Bose–Hubbard model on the Shastry–Sutherland lattice at filling 2/3

Each site of the infinite Shastry–Sutherland lattice (a square lattice with orthogonal diagonals in every second square) holds any number of bosons, n = b†b. A site has 4 square bonds and 1 diagonal bond.
H = −Σ_square K_ij − ¼ Σ_diagonal K_ij + Σ u_i, with K_ij = b_i†b_j + h.c. and u = 20n(n − 1).
Bound e, the lowest energy per site at mean density ⟨n⟩ = 2/3.

Bounds and percentage ranges are rounded outwards (lower ends down, upper ends up). Gaps and other percentages come from the printed numbers.

Anderson's bound writes H as a sum of overlapping cluster Hamiltonians h, each at least its lowest level. A chemical potential handles the density: replacing u by v = u − 2.5n shifts e by −5/3. Each h conserves N = Σ n, so small N can be diagonalized (levels at or near the minimum are rounded down, to certified floors). For the tail of large N, h is bounded by a sum of one-site floors, since ±K_ij ≤ n_i + n_j.
A square bond has h = −K₁₂ + (4/17)(v₁ + v₂). On |1, 1⟩, |2, 0⟩ (symmetrized) it is [−20/17, −2; −2, 140/17]. For N = 0…2 the lowest levels are 0, −1.5883, −1.584. For whole n the floor is (80/17)n² − (107/17)n ≥ 8n − 166/17 on each end, so h ≥ 8N − 332/17, which is at least 4.4705 from N = 3 on.
A diagonal bond has 1/4 times the h of a square bond.
So e ≥ 5/3 + 2 × (−1.5883) + 1/2 × (−0.3971) ≥ −1.709.

For the star of bonds around a site, let h be 0.51u − 0.7n at the centre, plus the mean of 0.47u − 0.68n − 2K over its 4 square neighbours, plus 0.02u − 0.06n − 0.125K for its diagonal neighbour. For N = 0…8 the lowest levels are 0, −1.476, −1.979, −2.248, −2.3482, −2.338, −1.954, −1.201, 0.338. For whole n the floor is 10.2n² − 13.025n ≥ 3n − 5.825 on the centre, 2.35n² − 3.02n ≥ 3n − 3.67 on each of 4 tips and 0.4n² − 0.585n ≥ 3n − 7.94 on one tip, so h ≥ 3N − 28.445, which is at least −1.445 from N = 9 on. The stars add up to H with u replaced by u − 1.44n, so e ≥ 0.96 − 2.3482 ≥ −1.389.

Trial states bound e from above. The best Gutzwiller product of one-site states that was found has probabilities P(0), P(1), … ≈ 0.338, 0.658, 0.004, <0.001, … with |⟨b⟩| = 0.55. From its unrounded amplitudes, on-site energy 0.1743 and hopping −1.2726 give e ≤ −1.098. Products of clusters of 2 sites, holding 1/4 of the square bonds, give −1.121. Those of 3 sites, holding 1/3 of the square bonds and 2/3 of the diagonal bonds, give −1.132. Those of 4 sites, holding 1/2 of the square bonds and 1/2 of the diagonal bonds, give −1.150.

In the table, a cluster's bonds first have equal weights within a class, each with its share of its ends. Then each u, n and bond gets its own weight. The chemical potential is optimized for every entry. Sectors up to the listed N (lower for a row's smaller clusters) are certified one by one, on symmetric states, which hold the lowest level by Perron–Frobenius. A double star is a bond and every bond that touches it. A star's rim is the bonds among its tips. Reweighting the double stars stalled, so that entry is the best found with some weights left unoptimized (below). Gaps from the reweighted bounds to −1.150 are relative to T = 1.33, the size of the hopping energy in the cluster product.
clusters | sites | N ≤ | states in the largest sector | e ≥ (equal) | e ≥ (reweighted) | gap | seconds
bonds | 2, 2 | 24 | 13 | −1.706 | −1.706 | 42% | 0.2
triangles | 3 | 5 | 12 | −1.685 | −1.684 | 40% | 0.09
4-rings + diagonal bonds | 4, 2 | 7 | 20 | −1.494 | −1.477 | 25% | 0.1
two triangles on one bond | 4 | 7 | 40 | −1.453 | −1.453 | 23% | 0.1
stars | 6 | 9 | 233 | −1.389 | −1.389 | 18% | 0.3
stars with their rims | 6 | 9 | 728 | −1.411 | −1.385 | 18% | 0.6
double stars | 9, 8 | 13 | 37359 | −1.341 | −1.331 | 14% | 54

Once averaged over the lattice's symmetries, a state has the same ⟨n⟩, ⟨u⟩ and ⟨K⟩ throughout each class, and reweighting exploits that. The optimum of the equally weighted double stars has these uncertified averages (leaving out a cluster whose bonds' weights are nearly 0, where any missing share lies):
part | averages | its share of the class's u or K when reweighting stalled
α: 1 site of degree 5 | ⟨n⟩ = 0.66, ⟨u⟩ = 0.203 | 0.30
β: 1 site of degree 5 | ⟨n⟩ = 0.66, ⟨u⟩ = 0.204 | 0.32
γ: 3 sites of degree 1 | ⟨n⟩ = 0.68, ⟨u⟩ = 0.225 | 0.19
δ: 1 site of degree 2 | ⟨n⟩ = 0.67, ⟨u⟩ = 0.210 | 0.05
ε: 2 sites of degree 1 | ⟨n⟩ = 0.67, ⟨u⟩ = 0.223 | 0.12
ζ: 1 site of degree 1 | ⟨n⟩ = 0.65, ⟨u⟩ = 0.155 | 0.01
1 square bond α–β | ⟨K⟩ = 0.61 | 0.31
3 square bonds β–γ | ⟨K⟩ = 0.76 | 0.36
1 diagonal bond β–δ | ⟨K⟩ = 0.62 | 0.72
1 square bond α–δ | ⟨K⟩ = 0.75 | 0.06
2 square bonds α–ε | ⟨K⟩ = 0.76 | 0.26
1 diagonal bond α–ζ | ⟨K⟩ = 0.66 | 0.27
When reweighting stalled, ⟨u⟩ = 0.183 to 0.221 on sites, ⟨K⟩ = 0.73 on square bonds and ⟨K⟩ = 0.64 to 0.65 on diagonal bonds. Leaving the weights of n, of u or of the bonds unoptimized gives −1.331, −1.331 or −1.340. With all weights free, also making equivalent sites agree on every P(n) up to n = 4 is inconclusive, as that search ended with a weaker bound. Thus −1.331 ≤ e ≤ −1.150, and the Gutzwiller bound is too high by 3.9% to 18% of T.

With the hopping scaled by s, using reweighted stars with their rims:
s | e ≥ | Gutzwiller e ≤ | its largest |⟨b⟩|
1/4 | −0.303 | −0.244 | 0.49
1/2 | −0.636 | −0.508 | 0.51
3/4 | −0.997 | −0.792 | 0.53
5/4 | −1.798 | −1.428 | 0.57
3/2 | −2.235 | −1.784 | 0.59
2 | −3.175 | −2.575 | 0.63
As e is concave in s, the true hopping energy at s = 1 is at least (−3.175 + 1.15)/1 = −2.025 and at most (−1.15 + 0.303)/0.75 < −1.129.